Nine protons in the 0h11/2 shell with a schematic force: bounds on the ground state

Nine protons occupy one j = 11/2 orbit, a finite basis of 12 states. In MeV,
H = 3 n₂ − 2 n₄ − 3 n₆ + n₁₀,
where n_J counts the pairs of angular momentum J = 0, 2, …, 10. Bound E, the lowest of the 15 levels with any total spin I.

After allowing for any numerical error, bounds are rounded outwards (lower ones down, upper ones up). Gaps and percentages come from the printed numbers.

⟨H⟩ depends only on the mean n_J ≥ 0, so minimizing it under any conditions that every state obeys bounds E from below. There are 9·8/2 = 36 pairs, so E ≥ 36·(−3) = −108. That minimum has n₆ = 36.

The square of the rank-k multipole operator (k = 1, …, 11) can't be negative. Recoupled into pairs, it is G_k = 9 + 2 Σ R_k(J) n_J ≥ 0, with R_k(J) = −12{11/2 11/2 J; 11/2 11/2 k} (a 6j symbol). The three holes form pairs too. In a channel of w = 2J + 1 states, reordering the operators counts h_J = n_J + w(1 − 2·9/12) ≥ 0 of them, so n₀ ≥ 1/2, n₂ ≥ 5/2, n₄ ≥ 9/2, n₆ ≥ 13/2, n₈ ≥ 17/2 and n₁₀ ≥ 21/2. With v particles unpaired (the seniority), the quasi-spin Casimir gives n₀ = (9 − v)(5 − v)/24. The levels divide into 1 with v = 1 and 14 with v = 3, so n₀ ≤ 4/3.

Of these 18 inequalities the minimum violates eleven. Each step imposes the violated one that raises the bound most. Only the closest runners-up are named, and bounds come from the unrounded minima.
1. G₁ = 9 − (286 n₀ + 262 n₂ + 206 n₄ + 118 n₆ − 2 n₈ − 154 n₁₀)/143 is −20.7 there. Imposing G₁ ≥ 0 gives E ≥ −64.46, at n₆ ≈ 25.11 and n₁₀ ≈ 10.89. In its place, n₁₀ ≥ 21/2 would give −66.00, G₉ (which was −19) would give −79.54 and n₈ ≥ 17/2 would give −82.50.
2. G₉ = 9 − (646646 n₀ − 260338 n₂ + 35853 n₄ + 250705 n₆ + 53767 n₈ + 1859 n₁₀)/323323 is −10.5 there. Imposing G₉ ≥ 0 gives E ≥ −38.00, at n₄ ≈ 11.53, n₆ ≈ 9.85 and n₁₀ ≈ 14.62. In its place, n₂ ≥ 5/2 would give −44.17, G₅ (which was −15) would give −45.72 and n₈ ≥ 17/2 would give −53.96.
3. G₁₀ = 9 + (3094 n₀ − 170 n₂ − 1479 n₄ − 511 n₆ − 49 n₈ − n₁₀)/1547 is −5.29 there. Imposing G₁₀ ≥ 0 gives E ≥ −28.36, at n₄ ≈ 6.44, n₆ ≈ 6.94, n₈ ≈ 17.26 and n₁₀ ≈ 5.35. In its place, n₂ ≥ 5/2 would give −30.19.
4. Imposing n₀ ≥ 1/2 gives E ≥ −26.61, at n₀ = 1/2, n₄ ≈ 7.86, n₆ ≈ 6.17, n₈ ≈ 13.82 and n₁₀ ≈ 7.64. In its place, n₂ ≥ 5/2 would give −27.50.
5. Imposing n₂ ≥ 5/2 gives E ≥ −25.74, at n₀ = 1/2, n₂ = 5/2, n₄ ≈ 6.09, n₆ ≈ 11.64, n₈ ≈ 1.38 and n₁₀ ≈ 13.88. In its place, n₁₀ ≥ 21/2 would give −26.21.
6. Imposing n₈ ≥ 17/2 gives E ≥ −21.77, at n₀ = 1/2, n₂ = 5/2, n₄ ≈ 3.99, n₆ ≈ 10.44, n₈ = 17/2 and n₁₀ ≈ 10.06. In its place, G₅ (which was −3.9) would give −21.98.
7. Imposing n₁₀ ≥ 21/2 gives E ≥ −20.52, at n₀ = 1/2, n₂ = 5/2, n₄ ≈ 3.486, n₆ ≈ 10.514, n₈ = 17/2 and n₁₀ = 21/2. In its place, n₄ ≥ 9/2 would give −20.61.
8. Imposing n₄ ≥ 9/2 gives E ≥ −19.50, at n₀ = 1/2, n₂ = 5/2, n₄ = 9/2, n₆ = 19/2, n₈ = 17/2 and n₁₀ = 21/2. In its place, G₅ (which was −0.52) would give −20.16.
Now all 18 hold, and G₁, G₉ and G₁₀ are no longer tight. The linear program's multipliers give a certificate, in which no term after the first is negative in this sector. Using Σ n_J = 36,
H = −19.5 + 3 h₀ + 6 h₂ + 3 h₈ + 4 h₁₀ + h₄ ≥ −19.5.
Leaving out one group at a time, the linear program falls to −27.63 without the hole pairs, and can spare seniority, the even-rank G_k or the odd-rank G_k.

Trial states in this sector bound E from above. The one of seniority 1, with n_J ≈ 1.33, 2.67, 4.80, 6.93, 9.07, 11.20, gives E ≤ −11.19. The best vector in 15 determinants (5 ms), with n_J ≈ 0.50, 2.50, 5.18, 8.82, 8.50, 10.50, gives E ≤ −18.81. The best vector's excess of 0.69 MeV over −19.50 comes from the certificate's terms (multiplier times value in the unrounded state), led by 1·0.682 for h₄ (99%). The other 1% is rounding.

For O of the form a†a†a† (T1) or a†a†a (T2), the three-body terms of O†O + OO† ≥ 0 cancel, which leaves 28 matrix conditions on the n_J, of size ≤ 6. Step 8 violates eight, above all T2 at rank 7/2. That one implies −145 n₀ + 171 n₂ + 112 n₄ − 80 n₆ + 35 n₈ − 42 n₁₀ ≥ 0, where step 8 has −45, and this cut alone gives −19.27. With all 28, a minimum (uncertified) has n_J ≈ 0.50, 2.50, 4.80, 9.20, 8.50, 10.50.
conditions | E ≥ | gap | time
sum rules | −108.00 | 1212% | <1 ms
linear program | −19.50 | 9.4% | 1 ms
+ T1 | −19.50 | 9.4% | 10 ms
+ T2 | −19.20 | 5.3% | 40 ms
Gaps to the upper bound are shares of the 7.36 MeV of binding below −11.45, the mean energy of all states. So −19.20 ≤ E ≤ −18.81 MeV, with the lower bound from the T2 row, whose own certificate isn't printed.

For neighbouring particle numbers, the two lower bounds and the upper one are:
protons | levels | linear program | + T1, T2 | E ≤
7 | 49 | −23.05 | −18.54 | −15.55
8 | 33 | −22.33 | −19.58 | −17.84
9 | 15 | −19.50 | −19.20 | −18.81
10 | 6 | −17.00 | −17.00 | −16.99
The second difference E(8) + E(10) − 2E(9) is therefore between 1.04 and 3.57 MeV. So E(9) lies below the mean of its neighbours.